The 5gφ level of NeLi¹²⁺ at R = 0.6 bohr

An electron in ℝ³ has H = −½Δ − 10/r_A − 3/r_B in atomic units, with A and B fixed 0.6 apart. In ξ = (r_A+r_B)/0.6 and η = (r_B−r_A)/0.6, 5gφ has axial angular momentum m = 3, no node in ξ and one node in η. We enclose the 5gφ eigenvalue E.

Bounds are rounded outwards (lower ones down, upper ones up). Gaps and percentages come from the printed numbers, unless stated otherwise.

At R = 0 the level is the 5g state of charge 13, at −169/50. 4fφ and 5gφ never cross, so at large R they end at −25/8 (n = 4 on A) and −2 (n = 5 on A), 5gφ with parabolic numbers n₁ = 0, n₂ = 1. The united-atom series −169/50 + (169/4125)R² estimates −3.3653, without proof.

With E = −(50/9)p², 2r_Ar_B(H−E) splits into
X = −∂(ξ²−1)∂ + 9/(ξ²−1) + p²(ξ²−1) − 7.8ξ on ξ > 1 and Y = −∂(1−η²)∂ + 9/(1−η²) + p²(1−η²) − 4.2η on |η| < 1.
Let α be X's lowest eigenvalue, and β Y's second. Both grow with p, and they cancel at the p of 5gφ. So any p and λ with α ≥ λ ≥ −β prove E ≥ −(50/9)p², and the reverse inequalities prove the reverse.

For a lower bound take p = 0.78 and λ = −20.35, and put ν = 7.8/2p = 5 and x = 1.56(ξ−1). Expand in Laguerre functions, f = x^(3/2) e^(−x/2) Σ cₖLₖ⁽³⁾(x), whose squared norms go as the binomials C(k+3,3). X is the diagonal 3.12(k+2) − ν(ν−1) − 7.8, plus D†D with D = x d/dx + x/2 − 4, minus 7.02/(x+3.12). D†D is a sum of squares that link neighbouring k. The last term is −9/4 plus more squares, since f²x/(x+3.12) is the minimum of (f−d)² + xd²/3.12 over a second series d with coefficients dₖ. Dropping the squares that reach k ≥ 3 can only lower X + 20.35. It leaves a diagonal tail ≥ 5.90 and this form, exact in the proof and rounded here:
−3.46c₀² − 1.36c₁² + 27.8c₂² + (2.5c₀ + 4c₁)² + 4(1.5c₁ + 5c₂)² + 2.25(c₀ − d₀)² + 9(c₁ − d₁)² + 22.5(c₂ − d₂)² + 2.885(d₀ − d₁)² + 14.42(d₁ − d₂)².
Gaussian elimination, here and below on the exact form, gives the pivots 5.13 (d₀), 4.05 (c₀), 24.3 (d₁), 6.55 (c₁), 26.5 (d₂), 11.3 (c₂). Each negative one counts an eigenvalue under λ, and with no negative pivot, α ≥ −20.35.

On series Σ (2l+1)uₗPₗ⁽³⁾(η) of associated Legendre functions, Y − 20.35 has the form Σ C(l+3,6)[(2l+1)(l²+l−24.55)uₗ² + 4.2(l+4)(uₗ−uₗ₊₁)² + 0.6084(l+4)(l+5)(uₗ−uₗ₊₂)²/(2l+3)]. Dropping the squares that reach l ≥ 8 leaves a tail ≥ 47.45 and this symmetric 5×5 band matrix:
l | diagonal | to l+1 | to l+2 | pivot
3 | −54.66 | −29.4 | −3.786 | −54.7
4 | 5.826 | −235.2 | −27.88 | 21.6
5 | 3094 | −1058 | −117.9 | 582
6 | 23670 | −3528 | – | 20460
7 | 102713 | – | – | 101982
With one negative pivot, β ≥ 20.35 and E ≥ −(50/9)(0.78)² ≥ −3.380.

For an upper bound keep every square, but set the coefficients with k ≥ 3 or l ≥ 8 to zero, which can only raise α and β. At p = 0.775, λ = −20.5 and ν = 156/31, X + 20.5 gives
−3.641c₀² − 2.165c₁² + 25.59c₂² + (2.532c₀ + 4c₁)² + 4(1.532c₁ + 5c₂)² + 10(0.5323c₂)² + 2.25(c₀ − d₀)² + 9(c₁ − d₁)² + 22.5(c₂ − d₂)² + 2.903(d₀ − d₁)² + 14.52(d₁ − d₂)² + 43.55d₂²,
which is about −4.5 at (d₀, c₀, d₁, c₁, d₂, c₂) = (3, 9, −1, −4, 0, 1), so α < −20.5. Y − 20.5 gives Σ C(l+3,6)[(2l+1)(l²+l−24.7)uₗ² + 4.2(l+4)(uₗ−uₗ₊₁)² + 0.600625(l+4)(l+5)(uₗ−uₗ₊₂)²/(2l+3)]:
l | diagonal | to l+1 | to l+2 | pivot
3 | −55.76 | −29.4 | −3.737 | −55.8
4 | −3.980 | −235.2 | −27.52 | 11.5
5 | 3046 | −1058 | −116.4 | −1675
6 | 23876 | −3528 | – | 25368
7 | 112921 | – | – | 112469
With 2 negative pivots, β < 20.5 and E < −3.336.

Keeping N Laguerre and L Legendre terms, and tuning p, gives these bounds on E. The spreads are the distances between the two bounds on α, and on β, at the true p.
N | L | α spread | β spread | lower | upper | gap/(−E) | time
0 | 0 | – | – | −4.86 | none | – | 7 ms
2 | 3 | 1 | 0.6 | −3.53 | −3.27 | 7.7% | 7 ms
3 | 5 | 0.01 | 0.0001 | −3.3650 | −3.3629 | 0.062% | 7 ms
4 | 5 | 8×10⁻⁵ | 0.0001 | −3.364033 | −3.364002 | 0.00092% | 8 ms
5 | 7 | 3×10⁻⁶ | 3×10⁻⁹ | −3.36400917 | −3.36400871 | 1.4×10⁻⁵% | 8 ms
6 | 7 | 2×10⁻⁷ | 3×10⁻⁹ | −3.364008985 | −3.364008950 | 1.0×10⁻⁶% | 8 ms
The first row, with no squares, solves 8p + 3.9/p − 15.21/p² = −5.75. With long cuts but one whole group of squares omitted, the bound is −4.10 without 4.2(1−η) (22% too low), −3.70 without D†D (10% too low), −3.60 without the differences of the dₖ (7.0% too low) and −3.431 without p²(1−η²) (2.0% too low). The estimate −3.3653 was 0.038% too low.

Uncertified, the eigenfunctions of X and Y for 5gφ have ⟨ξ⟩ = 5.918, ⟨ξ²⟩ = 38.65, ⟨η⟩ = 0.019 and ⟨η²⟩ = 0.269. So ⟨1/r_A⟩ = (10/3)(5.918 + 0.019)/(38.65 − 0.269) = 0.516, ⟨1/r_B⟩ = (10/3)(5.918 − 0.019)/(38.65 − 0.269) = 0.512. Their unrounded values give ⟨−½Δ⟩ = 3.33 and, by the virial theorem, dE/dR = 0.057.

Changing the number of η nodes from 1, cuts that reach a gap of 0.01% before rounding give:
level | ξ, η nodes | p | N | L | E
4fφ | 0, 0 | 0.96 | 3 | 4 | [−5.0931, −5.0928]
5gφ | 0, 1 | 0.78 | 4 | 5 | [−3.3641, −3.3640]
6hφ | 0, 2 | 0.65 | 5 | 6 | [−2.3484, −2.3483]
7iφ | 0, 3 | 0.56 | 5 | 7 | [−1.7263, −1.7261]
8kφ | 0, 4 | 0.49 | 6 | 7 | [−1.3215, −1.3214]